The Hartree–Fock weight in HAlCl⁻, from energy moments

HAlCl⁻ lies in the yz plane, with z pointing from Al to Cl and H on the +y side. It has Al–H = 1.71 Å, Al–Cl = 2.31 Å and ∠HAlCl = 96°. Ĥ is the Coulomb Hamiltonian of 12 electrons (20 more are frozen) in 9 orbitals: 9a′² 10a′² 11a′² 3a″² 12a′² 13a′² of Hartree–Fock (RHF) in aug-cc-pVDZ, and the 3 virtual combinations closest to the STO-3G space. Its rounded integrals define a finite-basis problem, not the continuum one. Energies are in mEh, with totals counted from E(RHF) = −702.066 Eh. The Fock levels are 9a′ −859 (96% on Cl), 10a′ −349 (51% on Cl), 11a′ −269 (80% on Cl), 3a″ −260 (98% on Cl), 12a′ −235 (52% on Cl), 13a′ −69, 4a″ 386 (98% on Al), 14a′ 526 (85% on Al) and 15a′ 640 (71% on Al). Percentages are uncertified weights of orbitals on atoms and, below, of vectors in excitations i → a of the RHF determinant (only the largest are listed).

ψ is the lowest of 1316 ¹A′ states (in Cs), with energy E₀. Bound w = |⟨Φ|ψ⟩|², for the RHF determinant Φ, from its Lanczos coefficients a_k (diagonal) and b_k, which encode its energy moments, and a sharp floor under the second level. Bounds are rounded outwards. Widths are taken from the printed bounds; other table entries, intermediate steps and diagnostics use unrounded values.

As exceptions, (V/D)², the share of the variance and the share of the slack come from the printed numbers.

The second ¹A′ level (91% 13a′ → 14a′), rounded down, is β = 333. A verified Cholesky factorization of Ĥ − β plus a rank-one term proves that only ψ lies below it (this step needs the whole matrix, and is not timed below). So w is Φ's whole weight below 333. These are the heaviest excitations in ψ, each with the norm V and mean energy D of its part of ĤΦ, and the first-order weight (V/D)² (all uncertified):
excitation | coupling V | energy D | (V/D)² | weight in ψ
13a′² → 4a″² | 40 | 490 | 0.0067 | 0.0055
10a′ 13a′ → 4a″² | 37 | 768 | 0.0023 | 0.0029
13a′² → 15a′² | 41 | 1075 | 0.0015 | 0.0014
12a′ 13a′ → 4a″² | 22 | 676 | 0.0011 | 0.0013
12a′² → 15a′² | 43 | 1349 | 0.0010 | 0.0012

Their V² make up 29% of the variance, b₁² = 154.77². With a₁ = 0, Cantelli's inequality gives w ≥ 333²/(333² + 154.77²) ≈ 0.822. Next, a₂ = 1173.34, so the Ritz values are 586.67 ∓ √(586.67² + 154.77²) = −20.07 and 1193.41. As E₀ is below the first, averaging (Ĥ − 1193.41)² in Φ gives w ≤ (154.77² + 1193.41²)/1213.48² ≈ 0.984 (Gauss). For the other side, the pivots of the Lanczos matrix minus β start from d₁ = −333, with d₂ = 1173.34 − 333 + 154.77²/333 = 912.3. Closing the chain with a* = β + b₂²/d₂ = 333 + 462.02²/912.3 = 567.0 makes β an eigenvalue, with the levels −28.4, 333 and 1435.7 (Gauss–Radau) and the lowest eigenvector (1, −0.1835, 0.1424). No spectrum with these moments has less weight below β (Chebyshev–Markov–Stieltjes), so w ≥ 1/(1 + 0.1835² + 0.1424²) ≈ 0.948.

Repeating this for 10 steps (15 ms to find a_k and b_k), the lowest levels also enclose E₀ (Lehmann, Ritz). The last column uses the uncertified w = 0.97505:
k | a_k | b_k | d_k | a* | E₀ ≥ | E₀ ≤ | w ≥ | w ≤ | width/(1 − w)
1 | 0 | 155 | −333 | 261 | −72.0 | 0 | 0.822 | 1 | 7.1
2 | 1173 | 462 | 912 | 567 | −28.5 | −20.0 | 0.948 | 0.984 | 1.4
3 | 1876 | 961 | 1309 | 1038 | −24.2 | −22.1 | 0.967 | 0.979 | 0.48
4 | 2336 | 1278 | 1298 | 1591 | −23.46 | −22.71 | 0.9717 | 0.9767 | 0.20
5 | 3580 | 1580 | 1989 | 1587 | −23.18 | −22.91 | 0.9736 | 0.9757 | 0.084
6 | 4422 | 2158 | 2835 | 1975 | −23.07 | −22.96 | 0.97449 | 0.97538 | 0.036
7 | 4705 | 2662 | 2730 | 2929 | −23.035 | −22.986 | 0.97478 | 0.97524 | 0.018
8 | 5529 | 2393 | 2600 | 2536 | −23.021 | −22.998 | 0.97491 | 0.97514 | 0.0092
9 | 5866 | 2721 | 3330 | 2556 | −23.0130 | −23.0031 | 0.97498 | 0.97510 | 0.0048
10 | 4859 | 2114 | 2303 | 2275 | −23.0100 | −23.0057 | 0.975020 | 0.975074 | 0.0022

At k = 3, 67% of the slack is in the lower bound, whose spectrum puts 0.017 at 333. The true second level has 0.00019, and the heaviest excited levels have 0.0034 at 456 (78% 13a′² → 4a″²), 0.0027 at 591 (46% 10a′ → 14a′) and 0.0024 at 689 (43% 10a′ → 15a′), uncertified. Lowering β to 155 or 48 would leave w ≥ 0.943 or 0.816. Knowing E₀ = −23.01 would give Eckart's w ≥ 333/356.01 ≈ 0.935, and Gordon's w ≤ 1/(1 + (23.01/154.77)²) ≈ 0.979, and then [0.9707, 0.9760] at k = 2, [0.9739, 0.9753] at k = 3 and [0.97465, 0.97515] at k = 4.

Varying Al–Cl, with new orbitals each time:
Al–Cl | b₁ | a₂ | b₂ | β | w ≥ (Cantelli) | w at k = 2 | w later | heaviest excitation
2.00 Å | 160 | 1344 | 559 | 415 | 0.871 | [0.958, 0.987] | [0.9763, 0.9802] at k = 4 | 0.45% 13a′² → 4a″²
2.31 Å | 155 | 1173 | 462 | 333 | 0.822 | [0.948, 0.984] | [0.9717, 0.9767] at k = 4 | 0.55% 13a′² → 4a″²
2.70 Å | 151 | 1040 | 383 | 260 | 0.748 | [0.935, 0.981] | [0.9700, 0.9720] at k = 5 | 0.62% 13a′² → 4a″²
3.10 Å | 150 | 969 | 348 | 223 | 0.687 | [0.924, 0.978] | [0.9641, 0.9691] at k = 4 | 0.62% 13a′² → 4a″²
3.70 Å | 152 | 928 | 337 | 204 | 0.642 | [0.912, 0.976] | [0.9619, 0.9653] at k = 4 | 0.54% 10a′ 13a′ → 4a″²